Frustrating spins 1 on a 6-site fragment of the face-centred cubic lattice

All 6 sites have spin s = 1. H = Σ J Sᵢ·Sⱼ over 9 bonds:
J = 1 on 1–4, 2–4, 3–6, 4–5, 4–6
J = x on 1–2, 1–5, 2–5, 3–4
As x rises from 0, bound the first point x* at which the ground state's total spin changes.

Bounds are rounded outwards (lower ones down, upper ones up), and the intercepts and slopes of the states' lines are rounded up. Percentages come from the printed bounds.

Write H = A + xB. For x ≤ 0, Lieb–Mattis applies to the sublattices {1,2,5,6} and {3,4}, of spins 4×1 = 4 and 2×1 = 2, so S = 2. Let E be the lowest energy with S = 2, and F that of the other 6 sectors. Certified diagonalization (<0.1 s) gives, at x = 0:
S | multiplets | energy ≥ | slope ⟨B⟩ ≤
0 | 15 | −4.646 | −1.105
1 | 36 | −5.602 | 0.864
2 | 40 | −6.577 | 3.845
3 | 29 | −5.792 | 3.201
4 | 15 | −4.120 | 2.548
5 | 5 | −0.087 | 3.363
The one sector left out has energy ≥ 4.999.

Split B into solvable pieces, with S(…) summing spins:
  0.5 S(1,2,5)² ≥ 0
  S₃·S₄ ≥ −1×(1 + 1) = −2
Subtract the squares' s(s+1) terms, 1.5×2 = 3. So B ≥ −2 − 3 = −5. By Weyl, F ≥ −5.792 − 5x while E's state at x = 0 gives E ≤ −6.576 + 3.845x, so x* ≥ 0.784/8.845 ≥ 0.0886.

E and F are concave, so they lie above their chords and below their states' lines ⟨A⟩ + x⟨B⟩. The spin holds while one of E's lines is under F's chords, and has changed once one of F's lines is under E's chords. A coarse scan first finds the spin changed at x = 0.5, so start there.
x = 0.5: E ≥ −4.803 with line −4.752 − 0.1x, and F ≥ −5.23 (S = 0) with line −4.597 − 1.263x.
  −6.576 + 3.845x minus F's chord is −0.784 at 0 and 0.5765 at 0.5, so x* ≥ 0.5×0.784/1.3605 ≥ 0.28.
  −4.597 − 1.263x minus E's chord is 1.98 at 0 and −0.4255 at 0.5, so x* ≤ 0.5×1.98/2.4055 ≤ 0.42.
x = 0.35: E ≥ −5.248 with line −6.554 + 3.736x, and F ≥ −5.315 (S = 1) with line −5.581 + 0.763x.
  −6.554 + 3.736x minus F's chord is −0.762 at 0 and 0.0686 at 0.35, so x* ≥ 0.35×0.762/0.8306 ≥ 0.3210.
  −5.581 + 0.763x minus E's chord is 0.996 at 0 and −0.06595 at 0.35, so x* ≤ 0.35×0.996/1.06195 ≤ 0.3283.
x = 0.325: E ≥ −5.341 with line −6.5585 + 3.7467x, and F ≥ −5.334 (S = 1) with line −5.5852 + 0.7734x.
  [0, 0.325] is safe: at worst, at 0.325, −5.340 < −5.334.
  −6.5585 + 3.7467x minus F's chord is −0.0068225 at 0.325 and 0.067845 at 0.35, so x* ≥ 0.325 + 0.025×0.0068225/0.0746675 ≥ 0.3272.
  −5.5852 + 0.7734x minus E's chord is 0.007155 at 0.325 and −0.06651 at 0.35, so x* ≤ 0.325 + 0.025×0.007155/0.073665 ≤ 0.3275.

So 0.3272 ≤ x* ≤ 0.3275. The width is 0.092% of the lower end, and Weyl's bound reached 27% of that end. To first order in x, S = 1 would cross at (−5.602 + 6.577)/(3.845 − 0.864) ≈ 0.327. Classical spins start to cant near 0.333. Further diagonalization finds a ground state with S = 1 at x = 0.329; S = 0 at x = 0.5; S = 0 or 1 (tied to rounding) at x = 1; S = 0 at x = 1.5; S = 0 or 1 (tied to rounding) at x = 2; S = 1 at x = 3, 5 and 10.